One proton and three neutrons in the 0p3/2 shell with pairing and a quadrupole force: bounds on the lowest T = 1 level

One proton and three neutrons occupy one j = 3/2 orbit, a finite basis of 8 states, as in the simplest model of ⁸Li on a ⁴He core. In MeV,
H = −1.5 n₀ − 0.2 n₁ + 0.6 n₂ − 0.2 n₃,
where n_J counts the pairs of angular momentum J = 0, …, 3 (isospin 1 for even J, 0 for odd). The pair energies are those of a quadrupole–quadrupole attraction, rounded, with a further 0.5 MeV of attraction for J = 0. Bound E, the lowest of the three levels with isospin T = 1 and any total spin I.

After allowing for any numerical error, bounds are rounded outwards (lower ones down, upper ones up). The percentage comes from the printed numbers.

⟨H⟩ depends only on the mean n_J ≥ 0, so minimizing it under any conditions that every state obeys bounds E from below. There are 4·3/2 = 6 pairs, so E ≥ 6·(−1.5) = −9. Written as a sum over pairs, T² fixes Y = n₀ + n₂ at T(T + 1)/2 + 3·4·2/8 = 4. These sum rules give −6.400, at n₀ = 4 and n₁ = 2.

The square of the rank-k multipole operator (k = 1, …, 3) can't be negative. Recoupled into pairs, it is G_k = 4 + 2 Σ R_k(J) n_J ≥ 0, with R_k(J) = −4(−1)^J{3/2 3/2 J; 3/2 3/2 k} (a 6j symbol). The isovector one (k ≥ 1) is G′_k = 12 + 2 (Σ_(J even) − 3 Σ_(J odd)) R_k(J) n_J ≥ 0. The SO(5) quasi-spin Casimir gives n₀ = [(4 − v)(10 − v)/4 + t(t + 1) − 2]/4 at seniority v and reduced isospin t. State counting allows (v, t) = (2, 1) and (2, 0), with n₀ = 1 and 1/2, so 1/2 ≤ n₀ ≤ 1.

Of these 8 inequalities the minimum violates four. Each step imposes the violated one that raises the bound most.
1. Imposing n₀ ≤ 1 gives E ≥ −0.1000, at n₀ = 1, n₁ = 2 and n₂ = 3. In its place, G₁ (which was −6.9) would give −4.300, G₃ (which was −1.6) would give −4.300 and G′₃ (which was −3.2) would give no gain.
2. G₁ = 4 − (30 n₀ + 22 n₁ + 6 n₂ − 18 n₃)/15 is −32/15 there. Imposing G₁ ≥ 0 gains nothing, but moves the minimum to n₀ = 1, n₁ = 6/5, n₂ = 3 and n₃ = 4/5.
Now all 8 hold. The linear program's multipliers give a certificate, in which no term after the first is negative in this sector. Using Σ n_J = 6,
H = −0.1 + 2.1 (1 − n₀) + 0.8 (Y − 4) ≥ −0.1.
Leaving out one group at a time, the linear program falls to −2.200 without seniority, and can spare the G′_k, the even-rank G_k or the odd-rank G_k.

Trial states in this sector bound E from above. The best T = 1 vector in 4 determinants (3 ms), with n_J ≈ 1.00, 0.60, 3.00, 1.40, gives E ≤ −0.0999. Before rounding, the best vector is within 10⁻⁶ MeV of the linear program (<1 ms), so −0.1000 ≤ E ≤ −0.0999 MeV. The sum rules alone fell short by 300% of the 2.1 MeV spread of the pair energies.

With one proton, other numbers of neutrons and the least isospin that each allows, the lower bound and the upper one are:
neutrons | levels | linear program | E ≤
1 | 2 | −0.20 | −0.19
2 | 4 | −2.03 | −2.02
3 | 3 | −0.10 | −0.09
4 | 1 | 1.37 | 1.38
The second difference E(2) + E(4) − 2E(3) is therefore between −0.48 and −0.44 MeV. So E(3) lies above the mean of its neighbours.